Choosing moments to bound the energy of a seven-site cluster with 11 bonds in the Hubbard model

The seven sites have one orbital each, and the 11 bonds are 1–2–3–4–5–6, 1–3, 1–5, 2–5, 3–5, 3–6 and 3–7. The Hamiltonian is H = −Σ tᵢⱼhᵢⱼ + U Σ nᵢ↑nᵢ↓, where hᵢⱼ = Σσ (c†ᵢσ cⱼσ + h.c.) hops along a bond. The hopping tᵢⱼ is 1.5 on 4–5 and 5–6, and 1 on the other bonds, with U = 2.

E₀ is the lowest energy of this finite lattice model with four electrons. Which of nine families of constraints raise a lower bound on it most?

Bounds are rounded outwards (lower ones down, upper ones up). Unless stated otherwise, gaps and percentages come from the printed numbers.

The one-electron levels are −4.015, −0.678, −0.427, 0, 1, 1.448 and 2.672, so four free electrons close a shell below a gap of 0.251, at a total of −9.39. With the interaction, the best determinant found, with Sᶻ = 1, gives E₀ ≤ −8.3834, and a Lanczos vector of spin 0 over 441 determinants gives E₀ ≤ −8.4922. Their difference, 0.1088, serves as the correlation energy.

A ground state makes the matrix ⟨A†B⟩ positive semidefinite for A, B in any list of operators, and has ⟨A†(Σnᵢ − 4)⟩ = 0, so the least ⟨H⟩ under these conditions is a lower bound. The first list has 1, cᵢσ, nᵢ, nᵢ↑nᵢ↓, cᵢ↑cᵢ↓, the spins Sᵢ and their adjoints. Averaging over spin rotations and the four permutations of the sites that preserve H leaves 92 unknown moments, and the bound is −9.3861, which up to rounding is no better than dropping the interaction. No state has the optimal moments found. They make site 1 empty, single and double with probabilities p₀ = 0.216, p₁ = 0.784 and p₂ = 0.000, for which Cauchy–Schwarz limits √(⟨h₁₂⟩² + ⟨h₁₃⟩² + ⟨h₁₅⟩²) to √(8p₁)(√p₀ + √p₂) = 1.16, yet they have √(1.567² + 0.849² + 0.222²) = 1.80.

At site 1 the equations of motion are
  [c₁↑, H] = −c₂↑ − c₃↑ − c₅↑ + 2n₁↓c₁↑,
  [n₁↓c₁↑, H] = 2n₁↓c₁↑ − (n₁↓c₂↑ − S⁻₁c₂↓ + c†₂↓c₁↑c₁↓) − (n₁↓c₃↑ − S⁻₁c₃↓ + c†₃↓c₁↑c₁↓) − (n₁↓c₅↑ − S⁻₁c₅↓ + c†₅↓c₁↑c₁↓).
They suggest some of these nine candidates, each taken together with adjoints, spin-rotated images and i ↔ j:
- Hubbard operators: nᵢ↓cᵢ↑ on the 7 sites
- bond hops: c†ᵢσ cⱼσ′ on the 11 bonds
- spin-dressed electrons: Sᶻᵢcⱼ↑ + S⁻ᵢcⱼ↓ on the 11 bonds
- charge-dressed electrons: nᵢcⱼ↑ on the 11 bonds
- assisted hops: Σσ (nᵢ,−σ − ½)c†ᵢσ cⱼσ on the 11 bonds
- spin-dressed Hubbard operators: Sᶻᵢ(nⱼ↓ − ½)cⱼ↑ + S⁻ᵢ(nⱼ↑ − ½)cⱼ↓ on the 11 bonds
- distant spin dressings: Sᶻᵢcₖ↑ + S⁻ᵢcₖ↓ on the 10 pairs i, k two bonds apart
- two-site density matrices: ρ ⪰ 0 on the 11 bonds
- three-site density matrices: ρ ⪰ 0 on the 21 connected triples

Each round tries every candidate left. The table gives the share of the remaining gap that it closes, and the best is kept. A row ends when its family is kept. We stop after six rounds. Figures for sets whose bounds aren't printed use unrounded values.

candidate | round 1 | round 2 | round 3 | round 4 | round 5 | round 6
Hubbard operators | 56% | 59%
bond hops | 55% | 33% | 53% | 36% | 18% | 9%
spin-dressed electrons | 0% | 36% | 69%
charge-dressed electrons | 20% | 28% | 44% | 44% | 38%
assisted hops | 36% | 13% | 29% | 17% | 7% | 1%
spin-dressed Hubbard operators | 0% | 26% | 39% | 18% | 23% | 28%
distant spin dressings | 0% | 7% | 38% | 57%
two-site density matrices | 32% | 0% | 0% | 0% | 0% | 0%
three-site density matrices | 64%

round | added | moments | largest block | seconds for the kept set | E₀ ≥ | gap/correlation energy
1 | three-site density matrices | 770 | 10 | 0.7 | −8.8152 | 297%
2 | Hubbard operators | 770 | 10 | 0.8 | −8.6235 | 121%
3 | spin-dressed electrons | 814 | 23 | 1 | −8.5331 | 38%
4 | distant spin dressings | 987 | 32 | 1.3 | −8.5099 | 16%
5 | charge-dressed electrons | 1142 | 44 | 2.2 | −8.5031 | 10%
6 | spin-dressed Hubbard operators | 1409 | 57 | 3.4 | −8.5000 | 7.2%

The spin-dressed electrons work together with the three-site density matrices: they raise the bound by under 0.001 in round 1, but by 0.115 in round 2. Once the three-site density matrices are in, the gain from bond hops falls from 0.494 to 0.108. Leaving one family out of the final set multiplies its gap by 1.85 (three-site density matrices), 12 (Hubbard operators), 3.1 (spin-dressed electrons), 2.4 (distant spin dressings), 1.75 (charge-dressed electrons) and 1.40 (spin-dressed Hubbard operators).

Here are some uncertified moments of the optima found, beside the symmetry-averaged trial state's.

moment | round 1 | round 2 | round 6 | trial state
⟨n₁⟩ | 0.541 | 0.566 | 0.524 | 0.519
⟨n₃⟩ | 0.608 | 0.590 | 0.576 | 0.574
⟨n₄⟩ | 0.521 | 0.519 | 0.497 | 0.502
⟨n₅⟩ | 0.674 | 0.689 | 0.693 | 0.698
⟨n₇⟩ | 0.593 | 0.551 | 0.689 | 0.685
⟨n₁↑n₁↓⟩ | 0.018 | 0.029 | 0.032 | 0.032
⟨n₃↑n₃↓⟩ | 0.024 | 0.056 | 0.062 | 0.062
⟨n₄↑n₄↓⟩ | 0.009 | 0.024 | 0.028 | 0.030
⟨n₅↑n₅↓⟩ | 0.058 | 0.087 | 0.097 | 0.099
⟨n₇↑n₇↓⟩ | 0.001 | 0.005 | 0.005 | 0.005
⟨h₁₂⟩ | 1.055 | 1.116 | 1.036 | 1.027
⟨h₁₃⟩ | 0.764 | 0.807 | 0.786 | 0.802
⟨h₁₅⟩ | 0.467 | 0.402 | 0.424 | 0.410
⟨h₃₄⟩ | 0.519 | 0.480 | 0.474 | 0.462
⟨h₃₅⟩ | 0.844 | 0.851 | 0.846 | 0.843
⟨S₁·S₂⟩ | −0.068 | −0.080 | −0.080 | −0.080
⟨S₁·S₃⟩ | −0.163 | −0.158 | −0.087 | −0.091
⟨S₁·S₅⟩ | −0.020 | −0.013 | −0.029 | −0.027
⟨S₃·S₄⟩ | −0.059 | −0.059 | −0.031 | −0.030

The mean occupations per one-electron orbital, each rounded on its own, are:

level | round 1 | round 2 | round 6 | trial state
−4.015 | 1.999 | 1.989 | 1.981 | 1.980
−0.678 | 1.154 | 1.375 | 1.266 | 1.288
−0.427 | 0.694 | 0.569 | 0.691 | 0.671
0.000 | 0.137 | 0.046 | 0.038 | 0.038
1.000 | 0.013 | 0.008 | 0.006 | 0.006
1.448 | 0.001 | 0.010 | 0.013 | 0.013
2.672 | 0.001 | 0.003 | 0.005 | 0.005

With the multipliers checked in interval arithmetic, the families kept give −8.5000 ≤ E₀ ≤ −8.4922. For other values of U, here is the bracket with the first list and Hubbard operators, and the share of it that one more family closes.

U | −8 | −2 | 1 | 4 | 8 | 16
E₀ ≤ | −19.550 | −11.124 | −8.836 | −8.024 | −7.465 | −6.949
E₀ ≥ | −20.348 | −11.481 | −9.034 | −8.653 | −8.333 | −7.978
bond hops | 21% | 20% | 46% | 52% | 51% | 47%
spin-dressed electrons | 22% | 40% | 74% | 77% | 79% | 80%
charge-dressed electrons | 54% | 50% | 62% | 60% | 61% | 64%
assisted hops | 15% | 4% | 16% | 24% | 31% | 37%
spin-dressed Hubbard operators | 12% | 8% | 38% | 46% | 55% | 66%
distant spin dressings | 8% | 23% | 56% | 48% | 44% | 36%
two-site density matrices | 15% | 18% | 21% | 31% | 34% | 33%
three-site density matrices | 57% | 43% | 62% | 71% | 74% | 73%